Frustrating spins 2 and 5/2 on an edge-capped tetrahedron

Sites 1, 2 have spin s = 2; sites 3, 4, 5 have spin s = 5/2. H = Σ J Sᵢ·Sⱼ over 8 bonds:
J = 4 on 1–3, 1–4
J = 1 on 1–2, 2–5
J = x on 1–5, 2–3, 2–4, 3–4
As x rises from 0, bound the first point x* at which the ground state's total spin changes.

Bounds are rounded outwards (lower ones down, upper ones up), and the intercepts and slopes of the states' lines are rounded up. Percentages come from the printed bounds.

Write H = A + xB. For x ≤ 0, Lieb–Mattis applies to the sublattices {1,5} and {2,3,4}, of spins 2 + 5/2 = 9/2 and 2 + 2×5/2 = 7, so S = 5/2. Let E be the lowest energy with S = 5/2, and F that of the other 11 sectors. Certified diagonalization (<0.1 s) gives, at x = 0:
S | multiplets | energy ≥ | slope ⟨B⟩ ≤
1/2 | 38 | −49.666 | 6.001
3/2 | 70 | −53.891 | 11.595
5/2 | 90 | −57.739 | 19.512
7/2 | 95 | −56.824 | 17.089
9/2 | 88 | −55.426 | 14.722
11/2 | 73 | −53.324 | 13.177
The 6 sectors left out have energy ≥ −50.348.

Split B into solvable pieces, with S(…) summing spins:
  0.5 S(2,3,4)² ≥ 0
  S₁·S₅ ≥ −2×(5/2 + 1) = −7
Subtract the squares' s(s+1) terms, 0.5×6 + 1×8.75 = 11.75. So B ≥ −7 − 11.75 = −18.75. By Weyl, F ≥ −56.824 − 18.75x while E's state at x = 0 gives E ≤ −57.738 + 19.512x, so x* ≥ 0.914/38.262 ≥ 0.0238.

E and F are concave, so they lie above their chords and below their states' lines ⟨A⟩ + x⟨B⟩. The spin holds while one of E's lines is under F's chords, and has changed once one of F's lines is under E's chords. A coarse scan first finds the spin changed at x = 0.5, so start there.
x = 0.5: E ≥ −52.255 with line −51.448 − 1.612x, and F ≥ −54.729 (S = 7/2) with line −51.169 − 7.117x.
  −57.738 + 19.512x minus F's chord is −0.914 at 0 and 6.747 at 0.5, so x* ≥ 0.5×0.914/7.661 ≥ 0.059.
  −51.169 − 7.117x minus E's chord is 6.57 at 0 and −2.4725 at 0.5, so x* ≤ 0.5×6.57/9.0425 ≤ 0.37.
x = 0.2: E ≥ −54.05 with line −57.333 + 16.417x, and F ≥ −53.967 (S = 7/2) with line −55.67 + 8.521x.
  [0, 0.2] is safe: at worst, at 0.2, −54.049 < −53.967.
  −57.333 + 16.417x minus F's chord is −0.0826 at 0.2 and 5.6045 at 0.5, so x* ≥ 0.2 + 0.3×0.0826/5.6871 ≥ 0.20.
  −51.169 − 7.117x minus E's chord is 1.4576 at 0.2 and −2.4725 at 0.5, so x* ≤ 0.2 + 0.3×1.4576/3.9301 ≤ 0.32.
x = 0.25: E ≥ −53.29 with line −56.713 + 13.694x, and F ≥ −53.685 (S = 7/2) with line −54.357 + 2.691x.
  −57.333 + 16.417x minus F's chord is −0.0826 at 0.2 and 0.45625 at 0.25, so x* ≥ 0.2 + 0.05×0.0826/0.53885 ≥ 0.2076.
  −55.67 + 8.521x minus E's chord is 0.0842 at 0.2 and −0.24975 at 0.25, so x* ≤ 0.2 + 0.05×0.0842/0.33395 ≤ 0.2127.
x = 0.21: E ≥ −53.8876 with line −57.2481 + 16.0029x, and F ≥ −53.8863 (S = 7/2) with line −55.4426 + 7.4113x.
  [0.2, 0.21] is safe: at worst, at 0.21, −53.8874 < −53.8863.
  −57.2481 + 16.0029x minus F's chord is −0.001191 at 0.21 and 0.437625 at 0.25, so x* ≥ 0.21 + 0.04×0.001191/0.438816 ≥ 0.2101.
  −55.4426 + 7.4113x minus E's chord is 0.001373 at 0.21 and −0.299775 at 0.25, so x* ≤ 0.21 + 0.04×0.001373/0.301148 ≤ 0.2102.

So 0.2101 ≤ x* ≤ 0.2102. The width is 0.048% of the lower end, and Weyl's bound reached 11% of that end. To first order in x, S = 7/2 would cross at (−56.824 + 57.739)/(19.512 − 17.089) ≈ 0.378. Classical spins start to cant near 0.233. Further diagonalization finds a ground state with S = 7/2 at x = 0.211, 0.5, 1, 1.5 and 2; S = 5/2 at x = 3; S = 3/2 at x = 5; S = 1/2 at x = 10.